Ground-state bootstrap of a soft mode with two components

On the whole of ℝ², with ħ = 1, H = ½(p_x² + p_y²) + V and
  V = 0.25(x² + y²) + 0.5(x² + y²)² − 0.5x.
Bound the ground energy E₀ on both sides.

Bounds, including derived ones, are rounded outwards (lower ones down, upper ones up). Widths and growth factors come from the printed numbers, and keep two significant digits.

Expanded, V = 0.5x⁴ + x²y² + 0.5y⁴ + 0.25x² + 0.25y² − 0.5x. The ground state is invariant under y → −y. The partial derivatives of V are
  V_x = 2x³ + 2xy² + 0.5x − 0.5
  V_y = 2x²y + 2y³ + 0.5y
Stationarity, ⟨[H, O]⟩ = 0, gives
  O = xp_x: ⟨p_x²⟩ = 2⟨x⁴⟩ + 2⟨x²y²⟩ + 0.5⟨x²⟩ − 0.5⟨x⟩
  O = yp_y: ⟨p_y²⟩ = 2⟨x²y²⟩ + 2⟨y⁴⟩ + 0.5⟨y²⟩
  O = p_x: 2⟨x³⟩ + 2⟨xy²⟩ + 0.5⟨x⟩ − 0.5 = 0
So E₀ = ⟨ε⟩, with ε = 1.5x⁴ + 3x²y² + 1.5y⁴ + 0.5x² + 0.5y² − 0.75x.

Every state has ⟨O†O⟩ ≥ 0, and the ground state also has ⟨O†[H, O]⟩ ≥ 0, as O cannot lower its energy. For O = ∂_x + W, with a polynomial W, these are ⟨P⟩ ≥ 0 and ⟨N⟩ ≥ 0, where
  P = xV_x + W² − W_x, N = ½V_xx − 2WV_x + 0.5|∇W|², and likewise in the other variables.

From below:
  O = ∂_x − 0.3 + 1.3x + 0.2x² + 0.2y²: P₁ = 2.04x⁴ + 2.08x²y² + 0.04y⁴ + 0.52x³ + 0.52xy² + 2.07x² − 0.12y² − 1.68x − 1.21
  O = ∂_y + 1.4y: P₂ = 2x²y² + 2y⁴ + 2.46y² − 1.4
  ε − 0.5P₁ − 0.5P₂ = 0.48x⁴ + 0.96x²y² + 0.48y⁴ − 0.26x³ − 0.26xy² − 0.535x² − 0.67y² + 0.09x + 1.305
This equals 1.04 + vᵀGv, where the positive pivots of G's Gaussian elimination show that it is a sum of squares:
  v = (x² + y², x, 1), G = [0.48, −0.13, −0.335; −0.13, 0.135, 0.045; −0.335, 0.045, 0.265], pivots ≈ 0.48, 0.10, 0.010
Hence E₀ ≥ 1.04.

From above:
  O = ∂_x + 2.1x: N₃ = −8.4x⁴ − 8.4x²y² + 0.9x² + y² + 2.1x + 2.455
  O = ∂_y + 2y: N₄ = −8x²y² − 8y⁴ + x² + y² + 2.25
  −ε − 0.25N₃ − 0.26N₄ − 0.1V_x = 0.6x⁴ + 1.18x²y² + 0.58y⁴ − 0.2x³ − 0.2xy² − 0.985x² − 1.01y² + 0.175x − 1.14875
This equals −1.6 + 0.03x²y² + vᵀGv:
  v = (y², x², x, 1), G = [0.58, 0.575, −0.1, −0.505; 0.575, 0.6, −0.1, −0.51; −0.1, −0.1, 0.035, 0.0875; −0.505, −0.51, 0.0875, 0.45125], pivots ≈ 0.58, 0.030, 0.018, 0.0086
Hence E₀ ≤ 1.6.

Give weight 1 to x and y and weight 2 to each momentum. Both conditions, for all O up to a total weight, and stationarity, for products of two such O, form a semidefinite program in the moments. Its least and greatest ⟨H⟩ bound E₀, and its duals are checked exactly. The width between the bounds is relative to the zero-point energy, E₀ − min V ≈ 1.44.

constraints | free moments | lower | upper | width | seconds
⟨V⟩ with position moments only | 8 | −0.1563 | none | — | 0.02
weight 2, without ⟨O†[H, O]⟩ ≥ 0 | 7 | 1.09 | none | — | 0.02
weight 2 (8 operators) | 9 | 1.09 | 1.58 | 0.34 | 0.03
weight 3 (16 operators) | 19 | 1.2819 | 1.302 | 0.014 | 0.05
weight 4 (30 operators) | 29 | 1.28366911 | 1.283707 | 2.6×10⁻⁵ | 0.1
weight 5 (50 operators) | 47 | 1.28366962 | 1.28366963 | 6.9×10⁻⁹ | 0.7

Trial states give E₀ ≤ 1.2875 (Hartree product) and E₀ ≤ 1.28366963 (44 oscillator states a variable). The bootstrap's upper bound passes the first at weight 4.

With constraints left out at weight 4, each bound's distance from the opposite end of the best interval, [1.28366962, 1.28366963], grows by the factor in brackets:

restriction | lower | upper
momenta appear in no product | 1.2777 (×11000) | 1.58 (×7900)
no product of two momenta | 1.283634 (×69) | 1.28387 (×5.4)
no O above weight 2 mixes variables | 1.2789 (×9200) | 1.298 (×380)
no O of weight 4 acts on x | 1.28280 (×1700) | 1.297 (×360)
no O of weight 4 acts on y | 1.28309 (×1100) | 1.295 (×300)

The same constraints bound other means. The further columns are uncertified.

mean of | certified at weight 4 | a loose optimum at weight 2, without ⟨O†[H, O]⟩ ≥ 0 | Hartree product state
x | [0.18189, 0.18197] | 0.15 | 0.18
x² | [0.33003, 0.33009] | 0.37 | 0.33
y² | [0.30100, 0.30105] | 0.36 | 0.30
x²y² | [0.09195, 0.09202] | 0.071 | 0.098
x⁴ | [0.29879, 0.29886] | 0.23 | 0.29
p_x² | [0.85565, 0.85571] | 0.72 | 0.86

O = y − 0.03xy − 0.05x²y − 0.05y³ has zero mean, ⟨O[H, O]⟩ ≤ 0.4382 and ⟨O²⟩ ≥ 0.2651, so E₁ − E₀ ≤ 1.653 (diagonalization gives 1.652). The variance of y is at least 0.301, so the dipole sum rule makes its polarizability at least 4 × 0.301² ≥ 0.362. The harmonic approximation min V + ½Σω, with min V ≈ −0.156 and ω ≈ 1, 1.41, gives 1.049, which is provably too low.